A massless particle in a potential that changes its power: local-energy bounds for a nonlocal operator

In the continuum in three dimensions (ħ = c = 1), H = |p| + V(r), where |p| = √(−∇²) and V = 0.5r²/√(1 + r²). Bound the lowest level E for ℓ = 0, ℓ = 1 and ℓ = 3. Gaps are relative to the kinetic energy.

Bounds are rounded outwards (lower ones down, upper ones up). Gaps come from the printed numbers.

Dividing out r^ℓ turns each sector into the radial problem in D = 3 + 2ℓ dimensions. The kernel of |p| is negative off the diagonal, so Barta's inequality survives: E ≥ inf L, with L = V + (|p|ψ)/ψ, for any positive ψ. Take ψ = z^h Q(z), with z = a²/(a² + r²), h = (D + 1)/2 and a polynomial Q. Since z^h is the Poisson kernel, |p| acts on it by a derivative in a, and further derivatives give |p|z^(h+j) = z^h Tⱼ(z)/a, with T₀ = 2hz − 1 and Tⱼ₊₁ = Tⱼ + [Tⱼ/2 − (1 − z)(hTⱼ + zTⱼ′)]/(h + j). For each number of terms, a is chosen anew and linear programs choose Q, which is rounded to integers, and interval arithmetic proves each infimum. The tables show L at a few radii, the Ritz upper bound from the same functions, and the gap between the two bounds.

For ℓ = 0, D = 3, and the recursion starts with T₀ = −1 + 4z, T₁ = −1/4 − 2z + 6z², T₂ = −1/8 − z/2 − 3z² + 8z³ and T₃ = −5/64 − z/4 − 3z²/4 − 4z³ + 10z⁴.
- a = 2 and Q = 1 give L = V + (−1 + 4z)/2 ≥ 1.391, tightest at r ≈ 1.8. This ψ has ⟨|p|⟩ = 3/4 and ⟨V⟩ ≈ 0.73037.
- a = 2.5 and Q = 1 + 3z give L = V + (−7 − 8z + 72z²)/(10Q) ≥ 1.42, tightest at r ≈ 2.0.
- a = 2 and Q = 3 + 32z − 44z² + 19z³ give L = V + (−447 − 2224z + 19824z² − 27392z³ + 12160z⁴)/(128Q) ≥ 1.441, tightest at r ≈ 0.89 and 2.3.
- a = 2.5 and Q = 1 + 141z + 572z² − 1209z³ + 901z⁴ − 218z⁵ give L ≥ 1.4535, tightest at r ≈ 0 and 1.3.
- With three terms the search removed under 15% of the error, so no bound is listed.
terms | L(0.3) | L(0.8) | L(1.5) | L(4) | L(8) | lower | upper | gap | lower bound's time
1 | 1.499 | 1.474 | 1.404 | 1.840 | 3.587 | 1.391 | 1.4804 | 11% | 9 ms
2 | 1.435 | 1.459 | 1.436 | 1.747 | 3.405 | 1.42 | 1.4594 | 4.9% | 0.1 s
4 | 1.483 | 1.442 | 1.454 | 1.641 | 3.120 | 1.441 | 1.4570 | 2.0% | 0.2 s
6 | 1.4562 | 1.4573 | 1.4543 | 1.5002 | 2.0199 | 1.4535 | 1.45681 | 0.41% | 0.3 s
With up to eight terms Ritz reaches 1.45681, which leaves a gap of 0.41% of the kinetic energy, itself about 0.811.

For ℓ = 1, D = 5, and the recursion starts with T₀ = −1 + 6z, T₁ = −1/6 − 2z + 8z², T₂ = −1/16 − 3z/8 − 3z² + 10z³ and T₃ = −1/32 − 3z/20 − 3z²/5 − 4z³ + 12z⁴.
- a = 2.5 and Q = 1 give L = V + (−2 + 12z)/5 ≥ 1.953, tightest at r ≈ 2.2. This ψ has ⟨|p|⟩ = 1 and ⟨V⟩ ≈ 1.02905.
- a = 2 and Q = 15 − 19z + 8z² give L = V + (−37 + 375z − 528z² + 240z³)/(6Q) ≥ 1.971, tightest at r ≈ 2.1.
- a = 2.5 and Q = 1 + 1838z − 2474z² + 1071z³ give L = V + (−89365 − 1393392z + 10312032z² − 13931520z³ + 6168960z⁴)/(1200Q) ≥ 1.995, tightest at r ≈ 1.2 and 2.6.
- a = 3 and Q = 2 − 31z + 910z² − 1452z³ + 885z⁴ − 149z⁵ give L ≥ 2.0029, tightest at r ≈ 1.7 and 3.1.
- With two terms the search removed under 15% of the error, so no bound is listed.
terms | L(0.4) | L(1.2) | L(2.5) | L(5) | L(12) | lower | upper | gap | lower bound's time
1 | 2.014 | 2.012 | 1.961 | 2.531 | 5.679 | 1.953 | 2.0291 | 7.0% | 9 ms
3 | 2.044 | 1.976 | 1.978 | 2.522 | 5.666 | 1.971 | 2.0145 | 4.0% | 0.2 s
4 | 2.028 | 1.996 | 1.995 | 2.280 | 4.495 | 1.995 | 2.0061 | 1.0% | 0.2 s
6 | 2.0115 | 2.0075 | 2.0047 | 2.0660 | 2.183 | 2.0029 | 2.00588 | 0.27% | 0.3 s
With up to eight terms Ritz reaches 2.00588, which leaves a gap of 0.27% of the kinetic energy, itself about 1.09.

For ℓ = 3, D = 9, and the recursion starts with T₀ = −1 + 10z, T₁ = −1/10 − 2z + 12z², T₂ = −1/40 − z/4 − 3z² + 14z³ and T₃ = −1/112 − z/14 − 3z²/7 − 4z³ + 16z⁴.
- a = 3 and Q = 1 give L = V + (−1 + 10z)/3 ≥ 2.753, tightest at r ≈ 3.2. This ψ has ⟨|p|⟩ = 3/2 and ⟨V⟩ ≈ 1.3335.
- a = 3 and Q = 5 − 2z give L = V + (−8 + 90z − 40z²)/(5Q) ≥ 2.772, tightest at r ≈ 3.1.
- a = 2.5 and Q = 7 − 13z + 7z² give L = V + (−47 + 754z − 1416z² + 784z³)/(20Q) ≥ 2.794, tightest at r ≈ 3.1.
- a = 3 and Q = 1 + 9830z − 17149z² + 8666z³ give L = V + (−12653 − 319635z + 3313860z² − 5495000z³ + 2773120z⁴)/(60Q) ≥ 2.808, tightest at r ≈ 1.8 and 3.2.
- a = 4 and Q = 4 − 43z + 100z² + 763z³ − 1372z⁴ + 696z⁵ give L ≥ 2.8189, tightest at r ≈ 2.4 and 4.0.
terms | L(0.6) | L(1.5) | L(3) | L(6) | L(15) | lower | upper | gap | lower bound's time
1 | 3.026 | 2.957 | 2.756 | 3.293 | 7.278 | 2.753 | 2.8335 | 5.4% | 10 ms
2 | 2.856 | 2.883 | 2.773 | 3.324 | 7.297 | 2.772 | 2.8335 | 4.1% | 0.1 s
3 | 3.400 | 2.807 | 2.795 | 3.304 | 7.276 | 2.794 | 2.8287 | 2.3% | 0.2 s
4 | 3.090 | 2.822 | 2.810 | 3.162 | 6.526 | 2.808 | 2.8220 | 0.94% | 0.3 s
6 | 2.8498 | 2.8390 | 2.8204 | 2.8417 | 6.876 | 2.8189 | 2.82180 | 0.19% | 0.3 s
With up to eight terms Ritz reaches 2.82180, which leaves a gap of 0.19% of the kinetic energy, itself about 1.49.

The step from ℓ = 0 to ℓ = 1 is between 0.5460 and 0.5524.